Weighted clusters for the spin-1/2 ring-exchange model on the checkerboard lattice, J = (0.8, 1), K = 1

Spins 1/2 sit on the infinite checkerboard lattice (a square lattice with both diagonals in every other square). Its 2D cell has two sites (A1, A2), and A2(1,0) is A2 shifted by (1,0) cells. Each cell's six bonds form two symmetry classes:
class 1, J₁ = 0.8: A1–A2, A1–A2(1,0), A1–A2(0,1), A1–A2(1,1) (making a connected net)
class 2, J₂ = 1: A1–A1(0,1), A2–A2(1,0) (making chains)
H = Σ J Sᵢ·Sⱼ + K Σ R counts each bond once, with K = 1 and ħ = 1. Each cell has a term R on the ring A1–A2(1,0)–A1(1,0)–A2(1,1). It is the cyclic permutation of the four spins plus its inverse. Bound the ground-state energy per site, e.

Bounds are rounded outwards (lower ones down, upper ones up). Unless stated otherwise, gaps and percentages come from the printed numbers.

Let c₁, c₂ be the means of ⟨S·S⟩ over each class and r that of ⟨R⟩ over the rings. Then e = 1.6 c₁ + c₂ + 0.5 r. One bond has S·S = −3/4, 1/4 at total spin 0, 1, with levels −0.6, 0.2 in class 1; −0.75, 0.25 in class 2. R lies between −2 and 2. Term by term, e ≥ −2 × 0.6 − 0.75 − (1/2) × 2 = −2.9500.

Any state bounds e from above. These repeat a unit along the given cell vectors, perhaps with commuting or disjoint gates on top, so that interval arithmetic can evaluate them on the infinite lattice.
optimized unit | repeated by | e ≤
four unentangled spins | (1,1) (1,−1) | −0.5 + 10⁻⁶
one 16-site cluster | (2,2) (2,−2) | −0.8041
one 16-site cluster joined by three 4-site gates | (2,2) (2,−2) | −0.8571

For Anderson's cluster bound, spread one cell's total couplings, 3.2 for c₁, 2 for c₂ and 1 for r, over the matching terms in a cluster, to make an operator W. Averaged over its symmetry copies, ⟨W⟩ = 2e in the ground state, so e ≥ λ/2 for its lowest eigenvalue λ. The weights can be tuned, and other terms added with weights that cancel over equivalent places, since neither changes that average. These are five of 38 clusters tried with tuned weights, each the best trade-off of bound and simplicity in its size range, except III, picked as a weaker contrast:
I, a tetrahedron with four of its twelve neighbours: A1, A2, A1(0,−1), A2(1,0), A1(−1,0), A1(−1,−1), A2(0,1), A2(0,−1)
II, A1 with its six neighbours and two further sites: A1, A1(0,1), A1(0,−1), A2, A2(1,0), A2(0,1), A2(1,1), A1(1,0), A1(−1,0)
III, a class-1 square with its eight neighbours: A1, A2, A1(−1,0), A2(0,1), A1(0,1), A1(0,−1), A2(1,0), A2(−1,0), A1(−1,1), A1(−1,−1), A2(1,1), A2(−1,1)
IV, a triangle with eight of its ten neighbours and two further sites: A1, A2, A1(0,−1), A2(1,0), A2(−1,0), A1(−1,0), A1(−1,−1), A2(0,1), A2(0,−1), A2(1,1), A2(1,−1), A1(1,0), A1(1,−1)
V, a tetrahedron with its twelve neighbours: A1, A2, A1(0,−1), A2(1,0), A1(0,1), A2(−1,0), A1(0,−2), A2(2,0), A1(1,0), A1(−1,0), A2(0,1), A2(0,−1), A1(1,−1), A1(−1,−1), A2(1,1), A2(1,−1)

The table has certified lower bounds on e, with the number of free weights in brackets. The gap is from a row's best bound to the best trial state's energy, relative to 0.9821, that state's depth below the infinite-temperature energy 0.125.
cluster | sites | bonds by class | equal weights | tuned weights | added pair terms | added four-site terms | gap | seconds
I | 8 | 10+3 | −1.3595 | −1.2204 (6) | −1.2120 (10) | −1.1536 (52) | 30% | 0.2
II | 9 | 12+4 | −1.3837 | −1.1756 (3) | −1.1687 (6) | −1.1129 (24) | 26% | 0.2
III | 12 | 16+8 | −1.4258 | −1.3103 (2) | −1.3034 (4) | −1.2292 (28) | 38% | 1
IV | 13 | 18+7 | −1.2156 | −1.1013 (14) | −1.0932 (33) | not run | 24% | 3
V | 16 | 24+10 | −1.1870 | −1.0832 (5) | −1.0754 (9) | not run | 22% | 15
On V, tuned weights close 31% of the gap from −1.1870 and added pair terms 2.4%. The 9 sites of II beat the 12 of III by 0.1163.

Number the sites of V from 1 to 16. Each row's terms share its weight evenly.
for | terms | equal weight | mean in a ground state of that W | tuned weight
c₁ | 1–2, 1–4, 2–3, 3–4 | 8/15 | −0.023 | 2
c₁ | 1–11, 1–15, 2–10, 2–14, 3–12, 3–16, 4–9, 4–13 | 16/15 | −0.176 | 1.3
c₁ | 5–11, 5–15, 6–10, 6–14, 7–12, 7–16, 8–9, 8–13 | 16/15 | −0.135 | 0.3
c₁ | 9–15, 10–11, 12–14, 13–16 | 8/15 | −0.450 | −0.4
c₂ | 1–3, 2–4 | 0.4 | 0.0004 | 1.1
c₂ | 1–5, 2–6, 3–7, 4–8 | 0.8 | −0.296 | 0.7
c₂ | 9–13, 10–14, 11–15, 12–16 | 0.8 | −0.087 | 0.2
r | 1–4–9–15, 3–16–13–4, 10–2–1–11, 14–12–3–2 | 1 | −1.484 | 1
Equal weights let c₁ be −0.450 on 9–15 but −0.023 on the equivalent 1–2. Tuning gives these two terms the weights −0.10 and 0.50, and both means become −0.189 in a mixture of the tuned W's lowest states. For total Sᶻ = 0, 1, 2, 3, 4, W's lowest levels are −2.1664, −2.1492, −2.1310, −2.0752, −2.0176, and no other sector goes below the least of them. With these rounded weights, interval Cholesky factorization proves W ≥ −2.1665, so e ≥ −1.0833. The table's −1.0832 comes from a separate certificate, with the weights tuned to seven decimals.

That optimum still tells apart operators that the lattice makes equivalent. Added terms equalize the sets (a), (b) and (c) in turn.
set | added terms | mean just before its turn | weight
(a) | S·S on 5–6, 5–8, 6–7, 7–8 | 0.139 | 0.098
(a) | S·S on 9–12, 10–16, 11–13, 14–15 | 0.009 | −0.098
(b) | S·S on 1–6, 1–8, 2–5, 2–7, 3–6, 3–8, 4–5, 4–7 | −0.001 | 0.09
(b) | S·S on 1–12, 1–16, 2–9, 2–13, 3–11, 3–15, 4–10, 4–14 | 0.014 | 0.375
(b) | S·S on 9–11, 9–16, 10–12, 10–15, 11–14, 12–13, 13–15, 14–16 | −0.016 | −0.465
(c) | S·S on 1–13, 1–14, 2–15, 2–16, 3–9, 3–10, 4–11, 4–12 | −0.022 | 0.139
(c) | S·S on 5–9, 5–10, 6–11, 6–12, 7–13, 7–14, 8–15, 8–16 | −0.078 | −0.139
The eight earlier weights are now 1.996, 1.267, 0.442, −0.505, 1.116, 0.72, 0.164, 1. With this rounding, W ≥ −2.1509, so e ≥ −1.0755, a gain of 0.0078. With unrounded weights, the three steps bring 47%, 28% and 25% of the gain. The table's −1.0754 comes from a separate certificate, with the weights tuned to seven decimals.

The best lower bound is the table's entry for V with added pair terms, whose certificate isn't printed. So −1.0754 ≤ e ≤ −0.8571, which is 0.3571 to 0.5754 below the unentangled state's −0.5. Diagonalizing 20 sites with periods (3,−1) (1,3) gives an uncertified −0.9218.
uncertified mean | optimum of cluster V | best trial state | difference × coefficient in e
c₁ | −0.1821 | −0.1414 | 0.0651
c₂ | −0.1302 | −0.1631 | −0.0329
r | −1.3077 | −0.9358 | 0.1860
The last column adds up to 0.2182, which differs from cluster V's gap of 0.2183 owing to rounding.

Retuning cluster IV, without added terms, at other values of K gives these bounds, beside its uncertified means:
K | e ≥ | c₁ | c₂ | r
0.25 | −0.6340 | −0.14 | −0.28 | −1.09
0.5 | −0.7814 | −0.17 | −0.19 | −1.24
0.75 | −0.9392 | −0.18 | −0.17 | −1.28
1.25 | −1.2664 | −0.19 | −0.14 | −1.33
1.5 | −1.4336 | −0.19 | −0.12 | −1.35
2 | −1.7734 | −0.19 | −0.10 | −1.37
Used as a trial state at another K, the original ground state has energy e + (0.5 r)(K − 1), which can't be below that row's bound. Since e ≤ −0.8571, K = 2 gives r ≥ (−1.7734 + 0.8571)/0.5 ≥ −1.833 and K = 0.25 gives r ≤ (−0.6340 + 0.8571)/(−0.375) ≤ −0.594.